Bottom of the lowest band, from local energies, in a hexagonal lattice with plane group p6

A particle in the infinite continuum has H = −∇² + V, where

V = −0.4 C₁ + 0.4 C₂
C₁ = cos(3x − y) + cos(2x − 3y) + cos(x + 2y)
C₂ = cos(3x − 2y) + cos(2x + y) + cos(x − 3y)

The coordinates are the phases bᵢ·r of the cell's reciprocal basis, so ∇² = ∂x² + ∂x∂y + ∂y², with energies in units of ħ²b₁²/2m. Reciprocal vectors G = (h, j) have integer entries, and |G|² = h² + hj + j². Bound the least energy E₀, which is measured from V's mean.

Bounds are rounded outwards (lower ones down, upper ones up). Percentages come from the printed numbers.

Term by term V ≥ −(0.4×3 + 0.4×3) = −2.4, and subdividing the cell proves V ≥ v = −1.55. To improve on E₀ ≥ −1.55, write H = (∇ + ∇S)†·(∇ + ∇S) + ε, with S real and periodic. Here ε = V + ∇²S − |∇S|² is the local energy of exp(−S). The first term is nonnegative and annihilates exp(−S), so min ε ≤ E₀ ≤ max ε (Barta).

Build S from C₁ and C₂. Each symmetrized wave C below has −∇²C = tC, so its coefficient in ∇Cᵢ·∇Cⱼ is that in CᵢCⱼ times (tᵢ + tⱼ − t)/2.

wave | t | size at most
C₁ | 7 | 3
C₂ | 7 | 3
C₃ = cos x + cos y + cos(x − y) | 1 | 3
C₄ = cos(2x − y) + cos(x − 2y) + cos(x + y) | 3 | 3
C₅ = cos(4x − 2y) + cos(2x − 4y) + cos(2x + 2y) | 12 | 3
C₆ = cos 4x + cos 4y + cos(4x − 4y) | 16 | 3
C₇ = cos(5x − y) + cos(4x − 5y) + cos(x + 4y) | 21 | 3
C₈ = cos(5x − 4y) + cos(4x + y) + cos(x − 5y) | 21 | 3
C₉ = cos 5x + cos 5y + cos(5x − 5y) | 25 | 3
C₁₀ = cos(6x − 3y) + cos(3x − 6y) + cos(3x + 3y) | 27 | 3
C₁₁ = cos(6x − 2y) + cos(4x − 6y) + cos(2x + 4y) | 28 | 3
C₁₂ = cos(6x − 4y) + cos(4x + 2y) + cos(2x − 6y) | 28 | 3

C₁² = 3/2 + C₁ + C₈ + (1/2) C₁₁, so |∇C₁|² = 21/2 + (7/2) C₁ − (7/2) C₈ − (7/2) C₁₁
C₁C₂ = (1/2) C₃ + (1/2) C₄ + (1/2) C₅ + (1/2) C₆ + (1/2) C₉ + (1/2) C₁₀, so ∇C₁·∇C₂ = (13/4) C₃ + (11/4) C₄ + (1/2) C₅ − (1/2) C₆ − (11/4) C₉ − (13/4) C₁₀
C₂² = 3/2 + C₂ + C₇ + (1/2) C₁₂, so |∇C₂|² = 21/2 + (7/2) C₂ − (7/2) C₇ − (7/2) C₁₂

For S = s₁C₁ + s₂C₂, ε has mean −10.5 s₁² − 10.5 s₂², and its terms include C₁ times −0.4 − 7 s₁ − 3.5 s₁² and C₂ times 0.4 − 7 s₂ − 3.5 s₂².

The coefficients −2/35 and 2/35 would make ∇²S cancel V. Tuned for a term-by-term estimate, S = −0.059 C₁ + 0.055 C₂ gives
ε = −0.068313 + 0.0008165 C₁ + 0.0044125 C₂ + 0.0210925 C₃ + 0.0178475 C₄ + 0.003245 C₅ − 0.003245 C₆ + 0.0105875 C₇ + 0.0121835 C₈ − 0.0178475 C₉ − 0.0210925 C₁₀ + 0.0121835 C₁₁ + 0.0105875 C₁₂.
The waves add up to at most 0.40543 in size, so E₀ ≥ −0.4738.

Tuned for the true minimum, S = −0.056 C₁ + 0.051 C₂ gives
ε = −0.0602385 − 0.018976 C₁ + 0.0338965 C₂ + 0.018564 C₃ + 0.015708 C₄ + 0.002856 C₅ − 0.002856 C₆ + 0.0091035 C₇ + 0.010976 C₈ − 0.015708 C₉ − 0.018564 C₁₀ + 0.010976 C₁₁ + 0.0091035 C₁₂.
Subdivision proves −0.2084 ≤ ε ≤ 0.129 everywhere.

Since min ε is concave in S, it can be maximized numerically, and then proved by subdivision. The listed waves join S in order of their terms' sizes in the last ε above. The shortfall is measured from the upper end of −0.069378 ≤ E₀ ≤ −0.069377, which Ritz's method and a Schur complement give in 453 fully symmetric functions (the ground state is positive, so it has that symmetry).

waves in S | rounded coefficients of C₁, C₂ | E₀ ≥ | relative shortfall | time
C₁ and C₂ | −0.056, 0.051 | −0.2084 | 200% | 27 ms
+ C₃, C₁₀ | −0.057, 0.053 | −0.1697 | 145% | 28 ms
+ C₄, C₈, C₉ | −0.058, 0.054 | −0.1071 | 54% | 47 ms
+ C₅, C₆, C₇, C₁₁, C₁₂ | −0.059, 0.055 | −0.0794 | 14% | 83 ms
+ 12 more from the previous row's ε | −0.059, 0.055 | −0.0718 | 3.5% | 0.2 s
+ 24 more from the previous row's ε | −0.059, 0.055 | −0.06954 | 0.23% | 1.5 s

Add one wave to C₁ and C₂ and optimize again, for six of the ten others. C₃ with a rounded coefficient of 0.038 gives E₀ ≥ −0.2014 (removing 5.0% of the shortfall), C₄ with 0.0067 gives −0.1790 (21%), C₈ with 0.0015 gives −0.1736 (25%), C₉ with −0.00089 gives −0.1874 (15%), C₁₀ with −0.00095 gives −0.1876 (15%) and C₁₁ with 0.0011 gives −0.1777 (22%).

Second-order perturbation theory gives −0.4²×(3/2)/7 − 0.4²×(3/2)/7 ≈ −0.06857, which is provably too high, by about 1.2% of |E₀|.